The order of the low levels of He₂H₃⁵⁺ (centred square, R = 1.5 bohr)

Two electrons move in the continuum around fixed nuclei: He(2), H(1), H(2) and H(3) go round a square, at a distance R from He(1) at its centre, where R = 1.5. In atomic units Ĥ = h₁ + h₂ + 1/r₁₂, with h = −∇²/2 − 2/r_He(1) − 2/r_He(2) − 1/r_H(1) − 1/r_H(2) − 1/r_H(3). Energies omit the nuclear repulsion, 3·2/1.5 + 4/1.5 + 2·1/2.1213 + 2·2/2.1213 + 1/3 + 2/3 ≈ 10.495. The point group is C2v, with He(1) at (0, 0, −0.21), He(2) at (0, 0, 1.29), H(1) at (0, 1.50, −0.21) and H(2) at (0, 0, −1.71) and the others placed by symmetry. Levels are numbered 1¹A₁, 2¹A₁, … in each sector. How much of their order can be proved?

Bounds are rounded outwards (lower ones down, upper ones up). Gaps come from the printed numbers.

The states of h below −1.14 are counted by the eigenvalues above 1 of its Birman–Schwinger kernel. Expanding that in 1925 Sturmians, with a bound on the rest, shows that eigenvalue number 29 is at most 0.986, so there are only 28: 12×a₁ + 7×b₂ + 6×b₁ + 3×a₂. Gaussian orbitals |i⟩ approximate those, and 4×a₁ + 2×b₂ + b₁ + a₂ more allow for correlation. Bounds on their residuals prove h ≥ Σ eᵢ|i⟩⟨i| − 1.14(1 − P), where P projects on all 36. These are the main ones used below, with their radius about the centre of charge, their mean inverse distance from each kind of centre (which shows where they sit) and their e:

orbital | √⟨r²⟩ | ⟨1/r_He(1)⟩ | ⟨1/r_He(2)⟩ | ⟨1/r_H(1)⟩ | ⟨1/r_H(2)⟩ | e
1a₁ | 0.899 | 1.86 | 0.91 | 0.65 | 0.59 | −5.421
2a₁ | 1.38 | 0.98 | 1.81 | 0.52 | 0.47 | −4.367
1b₂ | 1.53 | 0.80 | 0.56 | 0.87 | 0.50 | −3.497
3a₁ | 1.81 | 0.90 | 0.51 | 0.54 | 1.12 | −3.094
1b₁ | 1.6 | 0.80 | 0.62 | 0.53 | 0.49 | −3.005
4a₁ | 1.8 | 0.72 | 0.56 | 0.83 | 0.59 | −2.855
2b₂ | 2.0 | 0.57 | 0.64 | 0.53 | 0.46 | −2.357

Without repulsion a configuration has its bare energy, the sum of its e. A state with an electron outside P is only known to lie above −5.421 − 1.14 = −6.561, a ceiling on every bound from these orbitals. Bazley's projection restores part of the repulsion: by Cauchy–Schwarz, 1/r₁₂ is at least the operator that is (Q r₁₂ Q)⁻¹ on a set Q of configurations and 0 elsewhere, so that replacement lowers every level. Here Q holds all 1296 products, and the true Ĥ in the same space gives upper bounds (27 s). Each gap is relative to the level's distance below the one-electron ion at −5.415.

level | leading configuration (uncertified) | its bare energy | lower | upper | gap
1¹A₁ | (1a₁)² 93% | −5.421 − 5.421 = −10.842 | −9.858 | −9.783 | 1.7%
1³A₁ | 1a₁ 2a₁ 99% | −5.421 − 4.367 = −9.788 | −9.167 | −9.143 | 0.64%
2¹A₁ | 1a₁ 2a₁ 90% | −5.421 − 4.367 = −9.788 | −8.850 | −8.771 | 2.4%
1³B₂ | 1a₁ 1b₂ 98% | −5.421 − 3.497 = −8.918 | −8.310 | −8.285 | 0.87%
1¹B₂ | 1a₁ 1b₂ 96% | −5.421 − 3.497 = −8.918 | −8.195 | −8.145 | 1.8%
2³A₁ | 1a₁ 3a₁ 98% | −5.421 − 3.094 = −8.515 | −7.961 | −7.927 | 1.4%
3¹A₁ | 1a₁ 3a₁ 42% | −5.421 − 3.094 = −8.515 | −7.923 | −7.860 | 2.6%
1³B₁ | 1a₁ 1b₁ 98% | −5.421 − 3.005 = −8.426 | −7.821 | −7.787 | 1.4%
4¹A₁ | 1a₁ 3a₁ 47% | −5.421 − 3.094 = −8.515 | −7.773 | −7.678 | 4.2%
1¹B₁ | 1a₁ 1b₁ 95% | −5.421 − 3.005 = −8.426 | −7.732 | −7.663 | 3.1%
3³A₁ | 1a₁ 4a₁ 98% | −5.421 − 2.855 = −8.276 | −7.721 | −7.693 | 1.2%
5¹A₁ | 1a₁ 4a₁ 59% | −5.421 − 2.855 = −8.276 | −7.641 | −7.566 | 3.5%
2¹B₂ | 2a₁ 1b₂ 61% | −4.367 − 3.497 = −7.864 | −7.357 | −7.337 | 1.0%
2³B₂ | 2a₁ 1b₂ 85% | −4.367 − 3.497 = −7.864 | −7.327 | −7.305 | 1.2%
3³B₂ | 1a₁ 2b₂ 84% | −5.421 − 2.357 = −7.778 | −7.254 | −7.231 | 1.3%
3¹B₂ | 1a₁ 2b₂ 59% | −5.421 − 2.357 = −7.778 | −7.185 | −7.144 | 2.4%

The same calculation puts every other level at −7.123 or above, so exactly 9·1 + 7·3 = 30 states lie lower, counting each level's spin and spatial degeneracy. The proved order is 1¹A₁ < 1³A₁ < 2¹A₁ < 1³B₂ < 1¹B₂ < 2³A₁ < 3¹A₁ < 1³B₁ < {4¹A₁, 1¹B₁, 3³A₁} < 5¹A₁ < 2¹B₂ < 2³B₂ < 3³B₂ < 3¹B₂, with overlapping enclosures in braces.

Separate Temple–Lehmann bounds with correlated Gaussians narrow 1¹A₁ to [−9.791414, −9.791256], 1³A₁ to [−9.1442557, −9.1441666] and 1³B₂ to [−8.287202, −8.286963].

Where one configuration makes up at least half of both a triplet and a singlet of the same symmetry, the best of these enclosures test Hund's rule. The means are those of the pure configuration in each spin:

configuration | levels | ⟨r₁₂⟩ | ⟨1/r₁₂⟩ | singlet − triplet | lower level
1a₁ 2a₁ | 1³A₁, 2¹A₁ | 1.74, 1.25 | 0.648, 1.09 | [0.2941666, 0.3732557] | triplet
1a₁ 1b₂ | 1³B₂, 1¹B₂ | 1.78, 1.53 | 0.646, 0.829 | [0.091963, 0.142202] | triplet
1a₁ 1b₁ | 1³B₁, 1¹B₁ | 1.77, 1.56 | 0.658, 0.824 | [0.055, 0.158] | triplet
1a₁ 4a₁ | 3³A₁, 5¹A₁ | 1.93, 1.89 | 0.591, 0.678 | [0.052, 0.155] | triplet
2a₁ 1b₂ | 2³B₂, 2¹B₂ | 1.98, 1.96 | 0.576, 0.621 | [−0.052, −0.010] | singlet
1a₁ 2b₂ | 3³B₂, 3¹B₂ | 2.09, 2.07 | 0.553, 0.595 | [0.046, 0.110] | triplet